A moment hierarchy for spins 1 on a tube of 5 stacked pentagons

All 25 sites have spin s = 1. H = Σ J Sᵢ·Sⱼ over 45 bonds:
J = 1 on the path 1–2–…–5, the path 6–7–…–10, the path 11–12–…–15, the path 16–17–…–20, the path 21–22–…–25, 1–5, 1–6, 2–7, 3–8, 4–9, 5–10, 6–10, 6–11, 7–12, 8–13, 9–14, 10–15, 11–15, 11–16, 12–17, 13–18, 14–19, 15–20, 16–20, 16–21, 17–22, 18–23, 19–24, 20–25, 21–25
It has 8.5×10¹¹ states and 20 site symmetries. Enclose its ground-state energy E₀.

Bounds are rounded outwards (lower ones down, upper ones up). Gaps and percentages come from the printed bounds.

Luttinger–Tisza. As a matrix, J + diag(μ) ⪰ 0 for μ = 2.62 on {1…5,21…25} and 3.62 on {6…20}. Then H + ½Σ μSᵢ² is a sum of squares, and E₀ ≥ −½Σ μ s(s+1) = −½(10×2.62×2 + 15×3.62×2) ≥ −80.500. With s² instead, unentangled states have ⟨H⟩ ≥ −40.250.

Or split H into solvable pieces and their symmetry images, and add up the minima. S(A) sums the spins on the sites A:
  0.5 S₆·S(1,7,10,11) ≥ −0.5×1×(4 + 1) = −2.5 [10 images]
  0.5 S₁₁·S(6,12,15,16) ≥ −0.5×1×(4 + 1) = −2.5 [5 images]
  0.5 S₁·S(2,5,6) ≥ −0.5×1×(3 + 1) = −2 [10 images]
Pairs in several pieces get their full J: 2×0.5 = 1 on 1–2, 1–6, 6–7, 6–11, 11–12 (and pairs equivalent by symmetry). So E₀ ≥ −10×2.5 − 5×2.5 − 10×2 = −57.5. Luttinger–Tisza's optimum would make 0.5 S₆·S(1,7,10,11) ≈ −3.6, below its minimum.

Singlets on 1–5, 3–4, 6–11, 7–12, 8–13, 9–14, 10–15, 16–21, 17–22, 18–23, 19–24, 20–25 give E₀ ≤ −12×2 = −24.

Matrix-product states of spin 0 keeping 10, 30, 100 and 300 multiplets (28 s) certify E₀ ≤ −48.233, −49.691, −49.935 and −49.949. From below, minimize ⟨H⟩ over moments that obey ⟨O†O⟩ ≥ 0 for O in a growing span of operators, and two commutator conditions that any ground state meets. Quadratics are Sᵢ·Sⱼ, Sᵢ×Sⱼ and the symmetric traceless tensors SᵢᵃSⱼᵇ (also with i = j). Gaps are relative to the best trial energy, −49.949:
  the identity and the 25 spins, which is Luttinger–Tisza with the best μ (24 moments, <0.1 s): E₀ ≥ −80.451, gap 61%
  + quadratics on the 45 bonds (286 moments, 0.1 s): E₀ ≥ −52.246, gap 4.6%
  + quadratics on 125 pairs within distance 2 (1176 moments, 2 s): E₀ ≥ −51.661, gap 3.4%
  + quadratics on all 300 pairs (2442 moments, 20 s): E₀ ≥ −51.433, gap 3.0%
  + ⟨[H, Sᵢ·Sⱼ×Sₖ]⟩ = 0 (2442 moments, 19 s): E₀ ≥ −51.406, gap 2.9%
  + ⟨[O†, [H, O]]⟩ ≥ 0 (2442 moments, 63 s): E₀ ≥ −51.163, gap 2.4%
So −2.0466 ≤ E₀/25 ≤ −1.9979. Entanglement gains at least −40.25 + 49.949 = 9.699, and the enclosure's width, 1.214, is 13% of that.

The quadratics gain 29.018 in reaching −51.433. That bound falls to −53.931 (9% of the gain lost) without Sᵢ·Sⱼ, falls to −62.943 (40% of the gain lost) without Sᵢ×Sⱼ and falls to −51.453 (under 1% of the gain lost) without the tensors.

Uncertified mean ⟨Sᵢ·Sⱼ⟩ in the last relaxation (trial state in brackets), for 135 of the 300 pairs:
  distance 1: −1.126 (−1.083) on 10 pairs like 1–2, −1.288 (−1.276) on 10 pairs like 1–6, −1.004 (−0.969) on 10 pairs like 6–7, −1.185 (−1.174) on 10 pairs like 6–11, −1.028 (−0.987) on 5 pairs like 11–12
  distance 2: 0.306 (0.290) on 10 pairs like 1–3, 0.775 (0.758) on 20 pairs like 1–7
  distance 3: −0.285 (−0.279) on 20 pairs like 1–8
  distance 4: 0.239 (0.238) on 20 pairs like 1–13
  distance 5: −0.202 (−0.215) on 20 pairs like 1–18
The pieces' gap of 15% arises as the trial state's unrounded correlations give 0.5 S₆·S(1,7,10,11) ≈ −2.19 against −2.5, 0.5 S₁₁·S(6,12,15,16) ≈ −2.16 against −2.5 and 0.5 S₁·S(2,5,6) ≈ −1.72 against −2.

With ⟨H⟩ at most the trial energy, quadratics and commutators certify that in any ground state ⟨Sᵢ·Sⱼ⟩, averaged over the 10 pairs like 6–7, is in [−1.099, −0.843], out of [−2, 1]. Likewise S(S+1) ≤ 9.1, so the total spin is at most 2.